Weighted clusters for the spin-1 bilinear-biquadratic model on the J₁–J₂–J₃ square lattice, J = (1, 0.2, 0.5), b = 0.2

Spins 1 sit on the infinite J₁–J₂–J₃ square lattice. Its 2D cell has one site (A), and A(1,0) is A shifted by (1,0) cells. Each cell's six bonds form three symmetry classes:
class 1, J₁ = 1: A–A(1,0), A–A(0,1) (first neighbours, making a connected net)
class 2, J₂ = 0.2: A–A(1,1), A–A(1,−1) (second neighbours, making separate nets)
class 3, J₃ = 0.5: A–A(2,0), A–A(0,2) (third neighbours, making separate nets)
H = Σ J [Sᵢ·Sⱼ + b (Sᵢ·Sⱼ)²] counts each bond once, with b = 0.2 and ħ = 1. Bound the ground-state energy per site, e.

Bounds are rounded outwards (lower ones down, upper ones up). Gaps and percentages come from the printed numbers.

Let c₁, c₂, c₃ be the means of ⟨S·S⟩ over each class and q₁, q₂, q₃ those of ⟨(S·S)²⟩ over each class. Then e = 2c₁ + 0.4 c₂ + c₃ + 0.4 q₁ + 0.08 q₂ + 0.2 q₃. One bond has S·S = −2, −1, 1 at total spin 0, 1, 2, with levels −1.2, −0.8, 1.2 in class 1; −0.24, −0.16, 0.24 in class 2; −0.6, −0.4, 0.6 in class 3. Term by term, e ≥ −2 × 1.2 − 2 × 0.24 − 2 × 0.6 = −4.0800.

Any state bounds e from above. These repeat a unit along the given cell vectors, perhaps with commuting or disjoint gates on top, so that interval arithmetic can evaluate them on the infinite lattice.
optimized unit | repeated by | e ≤
three unentangled spins | (1,1) (1,−2) | −0.3697
one 9-site cluster | (3,0) (0,3) | −0.5486
one 9-site cluster joined by three 3-site gates | (3,0) (0,3) | −0.6027

For Anderson's cluster bound, spread one cell's total couplings, 2 for c₁, 0.4 for c₂, 1 for c₃, 0.4 for q₁, 0.08 for q₂ and 0.2 for q₃, over the matching terms in a cluster, to make an operator W. Averaged over its symmetry copies, ⟨W⟩ = e in the ground state, so e ≥ λ for its lowest eigenvalue λ. The weights can be tuned, and other terms added with weights that cancel over equivalent places, since neither changes that average. These are five of 38 clusters tried with tuned weights, each the best trade-off of bound and simplicity in its size range, except IV, picked as a weaker contrast:
I, a tetrahedron with one of its 20 neighbours: A, A(1,0), A(−1,0), A(0,−1), A(0,−2)
II, a 5-site simplex with one of its 20 neighbours: A, A(1,0), A(−1,0), A(0,1), A(0,−1), A(−2,0)
III, a triangle with four of its 20 neighbours: A, A(1,0), A(−1,0), A(0,1), A(0,−1), A(0,2), A(0,−2)
IV, a tetrahedron with four of its 21 neighbours: A, A(2,0), A(1,1), A(1,−1), A(0,1), A(0,−1), A(2,1), A(2,−1)
V, A with eight of its twelve neighbours: A, A(1,0), A(−1,0), A(0,1), A(0,−1), A(2,0), A(−2,0), A(0,2), A(0,−2)

The table has certified lower bounds on e, with the number of free weights in brackets. The gap is from a row's best bound to the best trial state's energy, relative to 1.5094, that state's depth below the infinite-temperature energy 68/75.
cluster | sites | bonds by class | equal weights | tuned weights | added pair terms | added four-site terms | gap | seconds
I | 5 | 4+2+2 | −1.5687 | −1.3124 (6) | none free | none free | 47% | 0.1
II | 6 | 5+4+3 | −1.4219 | −1.1106 (12) | none free | −1.0928 (17) | 32% | 0.3
III | 7 | 6+4+4 | −1.3432 | −0.9841 (8) | none free | −0.9824 (10) | 25% | 0.5
IV | 8 | 8+4+6 | −1.5423 | −1.3170 (2) | none free | none free | 47% | 0.5
V | 9 | 8+4+6 | −1.2496 | −0.9061 (4) | none free | not run | 20% | 1
On V, tuned weights close 53% of the gap from −1.2496 and added pair terms none. The 7 sites of III beat the 8 of IV by 0.3346.

Number the sites of V from 1 to 9. Each row's terms share its weight evenly.
for | terms | equal weight | mean in a ground state of that W | tuned weight
c₁ | 1–2, 1–3, 1–4, 1–5 | 1 | −0.251 | 1.72
c₁ | 2–6, 3–7, 4–8, 5–9 | 1 | −1.427 | 0.28
c₂ | 2–4, 2–5, 3–4, 3–5 | 0.4 | −0.042 | 0.4
c₃ | 1–6, 1–7, 1–8, 1–9 | 2/3 | −0.473 | 0.8
c₃ | 2–3, 4–5 | 1/3 | −1.107 | 0.2
q₁ | 1–2, 1–3, 1–4, 1–5 | 0.2 | 1.207 | 0.49
q₁ | 2–6, 3–7, 4–8, 5–9 | 0.2 | 2.377 | −0.09
q₂ | 2–4, 2–5, 3–4, 3–5 | 0.08 | 1.361 | 0.08
q₃ | 1–6, 1–7, 1–8, 1–9 | 2/15 | 1.293 | 0.2
q₃ | 2–3, 4–5 | 1/15 | 1.973 | 0
Equal weights let c₁ be −1.427 on 2–6 but −0.251 on the equivalent 1–2. Tuning gives these two terms the weights 0.070 and 0.43, and both means become −0.645 in a mixture of the tuned W's lowest states. For total Sᶻ = 1, 2, 3, 4, 5, W's lowest levels are −0.9063, −0.9063, −0.9063, −0.9056, −0.9025, and no other sector goes below the least of them. With these rounded weights, interval Cholesky factorization proves W ≥ −0.9064, so e ≥ −0.9064. The table's −0.9061 comes from a separate certificate, with the weights tuned to seven decimals.

The best lower bound is the table's entry for V with tuned weights, whose certificate isn't printed. So −0.9061 ≤ e ≤ −0.6027, which is 0.2330 to 0.5364 below the unentangled state's −0.3697.
uncertified mean | optimum of cluster V | best trial state | difference × coefficient in e
c₁ | −0.6447 | −0.6442 | 0.0010
c₂ | 0.0218 | 0.2353 | 0.0854
c₃ | −0.5818 | −0.4100 | 0.1718
q₁ | 1.3476 | 1.5180 | 0.0682
q₂ | 1.3020 | 1.2436 | −0.0047
q₃ | 1.5659 | 1.4744 | −0.0183
The last column adds up to 0.3034, which is cluster V's gap.

Retuning cluster III, without added terms, at other values of b gives these bounds, beside some of its uncertified means:
b | e ≥ | q₁ | q₂ | q₃
−0.4 | −4.5586 | 2.13 | 1.85 | 2.23
−0.2 | −3.1775 | 1.80 | 1.55 | 2.17
0 | −2.0035 | 1.49 | 1.36 | 1.90
0.4 | −0.0501 | 1.29 | 1.27 | 1.44
0.6 | 0.8351 | 1.25 | 1.26 | 1.34
1 | 2.5124 | 1.15 | 1.31 | 1.20
Used as a trial state at another b, the original ground state has energy e + (2q₁ + 0.4 q₂ + q₃)(b − 0.2), which can't be below that row's bound. Since e ≤ −0.6027, b = 1 gives 2q₁ + 0.4 q₂ + q₃ ≥ (2.5124 + 0.6027)/0.8 ≥ 3.893 and b = −0.2 gives 2q₁ + 0.4 q₂ + q₃ ≤ (−3.1775 + 0.6027)/(−0.4) ≤ 6.437.